Bounds along a uniform stretch of BeHe₂⁶⁺ (isosceles triangle with apex angle 120°)

Two electrons move in the continuum around fixed nuclei: He(1) and He(2) are each a distance R from Be, at an angle of 120°. In atomic units Ĥ = h₁ + h₂ + 1/r₁₂ + 18.3094…/R, with h = −∇²/2 − 2/r_He(1) − 4/r_Be − 2/r_He(2), and the last term of Ĥ is the Coulomb energy among the centres. A third electron is also added, with its own h and repulsions. The point group is C2v, with He(1) at (0, 0.87, −0.25)R, Be at (0, 0, 0.25)R and He(2) at (0, −0.87, −0.25)R. Enclose the lowest singlet, triplet, doublet and quartet at R = 0.6, 1 and 1.5, and the two-electron levels between those sizes.

Bounds are rounded outwards (lower ones down, upper ones up), with a²L rounded down and the tangents' coefficients up. Gaps come from the printed numbers.

Certified lower bounds on the lowest few levels of h are:

R | 1a₁ | 1b₂ | 2a₁ | 1b₁
0.6 | −14.753 | −8.166 | −7.101 | −6.151
1 | −12.053 | −6.841 | −6.509 | −5.163
1.5 | −10.681 | −5.599 | −5.562 | −4.375

The electrons' repulsion is positive, so filling those levels gives a lower bound, called bare. Bazley's bound restores part of the repulsion, by the Cauchy–Schwarz inequality 1/r₁₂ ≥ (Q r₁₂ Q)⁻¹ on a set Q of orbital pairs. Correlated Gaussians give the upper bound. If that lies below Bazley's bound ρ on the next level of the same symmetry (or a later one, if several are treated together), their residual, weighted by the inverse kinetic energy, gives a third lower bound (Temple and Lehmann). The lowest singlet has no node and so is totally symmetric, while for other spins the lower bounds are taken over every symmetry and Gaussians are tried in the likeliest. The leading configurations' weights are uncertified. These first tables omit the Coulomb energy among the centres, and give in brackets the gap to the upper bound as a share of the trial function's mean electron repulsion W.

R | lowest singlet found | W | bare | Bazley | ρ | best enclosure
0.6 | ¹A₁ (1a₁)² 98% | 2.294 | −29.506 | −27.249 (7.6%) | −20.307 | [−27.0747990, −27.0747877] (0.00049%)
1 | ¹A₁ (1a₁)² 98% | 2.148 | −24.106 | −21.987 (9.2%) | −17.359 | [−21.7890752, −21.7890612] (0.00065%)
1.5 | ¹A₁ (1a₁)² 98% | 2.173 | −21.362 | −19.239 (10%) | −15.404 | [−19.0189974, −19.0189693] (0.0013%)

R | lowest triplet found | W | bare | Bazley | ρ | best enclosure
0.6 | ³B₂ 1a₁ 1b₂ over 99% | 1.256 | −22.919 | −21.653 (2.1%) | −17.617 | [−21.6262623, −21.6262016] (0.0048%)
1 | ³B₂ 1a₁ 1b₂ over 99% | 0.988 | −18.894 | −17.901 (2.8%) | −14.925 | [−17.8738436, −17.8737688] (0.0076%)
1.5 | ³B₂ 1a₁ 1b₂ 98% | 0.748 | −16.280 | −15.511 (2.1%) | −13.524 | [−15.4954693, −15.4953978] (0.0096%)

R | lowest doublet found | W | bare | Bazley | ρ | best enclosure
0.6 | ²B₂ | 4.811 | −37.672 | −32.788 (5.0%) | −29.417 | [−32.55641, −32.54969] (0.14%)
1 | ²B₂ | 4.051 | −30.947 | −26.831 (6.0%) | −24.125 | [−26.6198, −26.5892] (0.76%)
1.5 | ²B₂ | 3.581 | −26.961 | −23.334 (6.6%) | −21.326 | [−23.299, −23.09869] (5.6%)

R | lowest quartet found | W | bare | Bazley | ρ | best enclosure
0.6 | ⁴B₂ | 3.347 | −30.020 | −26.570 (1.8%) | −25.285 | [−26.5424, −26.5097] (0.98%)
1 | ⁴B₂ | 2.578 | −25.403 | −22.761 (1.9%) | −21.067 | [−22.7520, −22.7129] (1.5%)
1.5 | ⁴B₂ | 1.903 | −21.842 | −19.864 (1.5%) | −18.262 | [−19.8543, −19.8357] (0.98%)

R | triplet − singlet with Bazley's bounds | with the best
0.6 | [5.4217877, 5.6227984] | [5.4485254, 5.4485974]
1 | [3.8880612, 4.1132312] | [3.9152176, 3.9153064]
1.5 | [3.5079693, 3.7436022] | [3.5235000, 3.5235996]

Scaling lengths by R turns R²Ĥ into a kinetic energy plus R times a fixed potential, so for the total energy R²E is concave. At each size a, adding the centres' unrounded energy gives totals L ≤ E ≤ U. Chords of a²L bound R²E from below, and the trial function, of kinetic energy T, gives the tangent a²T + a(U − T)R from above. U is raised by 0.0001, which covers the rounding of T for R ≥ a/2.

a | singlet [L, U] | T | a²L | tangent | halfway to the next size
0.6 | [3.4408, 3.4410] | 14.8624 | 1.2386 | 5.3505 − 6.8528R | E(0.8) ∈ [−1.8, −0.2]
1 | [−3.4797, −3.4795] | 13.4454 | −3.4797 | 13.4454 − 16.9249R | E(1.25) ∈ [−6.1, −4.9]
1.5 | [−6.8128, −6.8126] | 13.5511 | −15.3288 | 30.4900 − 30.5455R | —

a | triplet [L, U] | T | a²L | tangent | halfway to the next size
0.6 | [8.8894, 8.8896] | 13.7696 | 3.2001 | 4.9571 − 2.9280R | E(0.8) ∈ [2.8, 4.1]
1 | [0.4355, 0.4358] | 11.2718 | 0.4355 | 11.2718 − 10.8360R | E(1.25) ∈ [−2.23, −1.46]
1.5 | [−3.2893, −3.2890] | 10.3579 | −7.4010 | 23.3053 − 20.4703R | —